Order of two Bloch levels at A in a hexagonal lattice with space group P6/mmm

A particle in the infinite continuum has H = −∇² + V, with

V = 0.3 C₁
C₁ = [cos x + cos y + cos(x − y)] cos z

The coordinates are the phases bᵢ·r of the cell's reciprocal basis, so ∇² = ∂x² + ∂x∂y + ∂y² + 0.25∂z², with energies in units of ħ²b₁²/2m. Reciprocal vectors G = (h, j, l) have integer entries, and |G|² = h² + hj + j² + 0.25l².

At Bloch vector k = (0, 0, 1/2), sector A is even under (x, y, z) → (−x, −x + y, z), (−x + y, y, z) and (x, y, −z). Sector B is even under (−x, −x + y, z) and (−x + y, y, z), and odd under (y, −x + y, −z). Bound their lowest levels, E_A and E_B, and Δ = E_B − E_A.

Bounds are rounded outwards (lower ones down, upper ones up). Percentages, and bounds on Δ for this V, come from the printed numbers.

Term by term, V ≥ v = −(0.3×3) = −0.9.

Sector A has symmetrized waves of kinetic energy 0.0625, 0.5625, 1.0625, …, of which eight are needed.

function | kinetic energy t | mean square
f₁ = cos(z/2) | 0.0625 | 1/2
f₂ = cos(3z/2) | 0.5625 | 1/2
f₃ = [cos x + cos y + cos(x − y)] cos(z/2) | 1.0625 | 3/4
f₄ = [cos x + cos y + cos(x − y)] cos(3z/2) | 1.5625 | 3/4
f₅ = [cos(2x − y) + cos(x − 2y) + cos(x + y)] cos(z/2) | 3.0625 | 3/4
f₆ = [cos(2x − y) + cos(x − 2y) + cos(x + y)] cos(3z/2) | 3.5625 | 3/4
f₇ = [cos 2x + cos 2y + cos(2x − 2y)] cos(z/2) | 4.0625 | 3/4
f₈ = [cos 2x + cos 2y + cos(2x − 2y)] cos(3z/2) | 4.5625 | 3/4

C₁f₁ = (1/2) f₃ + (1/2) f₄
Vf₁ = 0.15 f₃ + 0.15 f₄
C₁f₃ = (3/4) f₁ + (3/4) f₂ + (1/2) f₃ + (1/2) f₄ + (1/2) f₅ + (1/2) f₆ + (1/4) f₇ + (1/4) f₈
Vf₃ = 0.225 f₁ + 0.225 f₂ + 0.15 f₃ + 0.15 f₄ + 0.15 f₅ + 0.15 f₆ + 0.075 f₇ + 0.075 f₈

So f₁ has energy θ = 0.0625, and squared couplings (after normalization) w₃ = 0.15²×(3/2) = 0.03375 and w₄ = 0.15²×(3/2) = 0.03375. Orthogonal to f₁ and f₃, H ≥ t + v ≥ 0.5625 − 0.9 = −0.3375. So E = −0.361 is a lower bound if the Schur complement of H − E on f₁ and f₃ is nonnegative. Each other function lowers that by at most the product of its couplings over t + v − E, which leaves 1/2 × [[a, b], [b, c]], with
a = 0.4235 − 0.03375/1.0235 ≥ 0.3905
c = 2.36025 − 0.050625/0.0235 − 0.03375/1.0235 − 0.03375/2.5235 − 0.03375/3.0235 − 0.0084375/3.5235 − 0.0084375/4.0235 ≥ 0.1439
|b| = |0.225 − 0.03375/1.0235| ≤ 0.1921
As a > 0 and ac ≥ b², E_A ≥ −0.361. From above, f₁ + u f₃ has energy (0.0625 + 0.45 u + 1.81875 u²)/(1 + 1.5 u²), and u = −0.13 gives E_A ≤ 0.034.

Sector B starts at t = 0.0625, 0.5625, 1.0625, …, of which eight are needed.

function | t | mean square
g₁ = sin(z/2) | 0.0625 | 1/2
g₂ = sin(3z/2) | 0.5625 | 1/2
g₃ = [cos x + cos y + cos(x − y)] sin(z/2) | 1.0625 | 3/4
g₄ = [cos x + cos y + cos(x − y)] sin(3z/2) | 1.5625 | 3/4
g₅ = [cos(2x − y) + cos(x − 2y) + cos(x + y)] sin(z/2) | 3.0625 | 3/4
g₆ = [cos(2x − y) + cos(x − 2y) + cos(x + y)] sin(3z/2) | 3.5625 | 3/4
g₇ = [cos 2x + cos 2y + cos(2x − 2y)] sin(z/2) | 4.0625 | 3/4
g₈ = [cos 2x + cos 2y + cos(2x − 2y)] sin(3z/2) | 4.5625 | 3/4

C₁g₁ = −(1/2) g₃ + (1/2) g₄
Vg₁ = −0.15 g₃ + 0.15 g₄
C₁g₃ = −(3/4) g₁ + (3/4) g₂ − (1/2) g₃ + (1/2) g₄ − (1/2) g₅ + (1/2) g₆ − (1/4) g₇ + (1/4) g₈
Vg₃ = −0.225 g₁ + 0.225 g₂ − 0.15 g₃ + 0.15 g₄ − 0.15 g₅ + 0.15 g₆ − 0.075 g₇ + 0.075 g₈

Here θ = 0.0625, and w₃ = 0.15²×(3/2) = 0.03375 and w₄ = 0.15²×(3/2) = 0.03375. Keeping g₁ and g₃, with E = −0.368 below 0.5625 − 0.9:
a = 0.4305 − 0.03375/1.0305 ≥ 0.3977
c = 1.92075 − 0.050625/0.0305 − 0.03375/1.0305 − 0.03375/2.5305 − 0.03375/3.0305 − 0.0084375/3.5305 − 0.0084375/4.0305 ≥ 0.1992
|b| = |−0.225 − 0.03375/1.0305| ≤ 0.2578
As a > 0 and ac ≥ b², E_B ≥ −0.368. From above, g₁ + u g₃ has energy (0.0625 − 0.45 u + 1.36875 u²)/(1 + 1.5 u²), and u = 0.17 gives E_B ≤ 0.025.

So far −0.402 ≤ Δ ≤ 0.386, which leaves the order open. Now let P project on a sector's n functions of least kinetic energy, listed above or not. Ritz's upper bound ignores the rest. Schur's lower bound keeps the couplings to them, but lowers V to −0.9 among them. Aronszajn's lowers W = V + 0.9 ≥ 0 to WP(PWP)⁻¹PW, and also bounds the second level, which Temple's inequality needs.

sector | n | Ritz (upper) | Schur | Aronszajn | Temple | (upper − best lower)/splitting | time
A | 1 | 0.07 | −0.34 | −0.34 | no bound | 1656% | 5 ms
A | 3 | 0.033 | −0.007 | −0.004 | −0.026 | 149% | 5 ms
A | 8 | 0.01540 | 0.01501 | 0.01501 | 0.01298 | 1.6% | 5 ms
A | 19 | 0.01510923 | 0.01510834 | 0.01510835 | 0.01509662 | 0.0036% | 17 ms
A | 43 | 0.01510846 | 0.01510845 | 0.01510845 | 0.01510845 | 4.0×10⁻⁵% | 8 ms
B | 1 | 0.07 | −0.34 | −0.34 | no bound | 1656% | 4 ms
B | 3 | 0.022 | −0.044 | −0.037 | −0.085 | 238% | 4 ms
B | 8 | −0.0087 | −0.0099 | −0.0099 | −0.0157 | 4.8% | 5 ms
B | 19 | −0.0096506 | −0.0096534 | −0.0096533 | −0.0096902 | 0.011% | 6 ms
B | 43 | −0.00965307 | −0.00965308 | −0.00965308 | −0.00965309 | 4.0×10⁻⁵% | 8 ms

Hence −0.02476154 ≤ Δ ≤ −0.02476152, and B is lower. Among all the levels at this k (uncertified), E_A is band 2 and E_B is band 1.

First-order perturbation theory gives Δ = 0, missing the splitting. Second order gives 0.0625 − 0.03375/1 − 0.03375/1.5 ≈ 0.0063 for A, which is provably too low, by about 36% of |Δ|. For B it gives 0.0625 − 0.03375/1 − 0.03375/1.5 ≈ 0.0063, which is provably too high, by about 64% of |Δ|.

With λV in place of V, second order predicts Δ ≈ 0 at every λ.

λ | certified Δ
−1 | [0.0247, 0.0248]
0.25 | [−0.000371, −0.000370]
0.5 | [−0.00301, −0.00300]
1 | [−0.0248, −0.0247]
2 | [−0.185, −0.184]
4 | [−0.806, −0.805]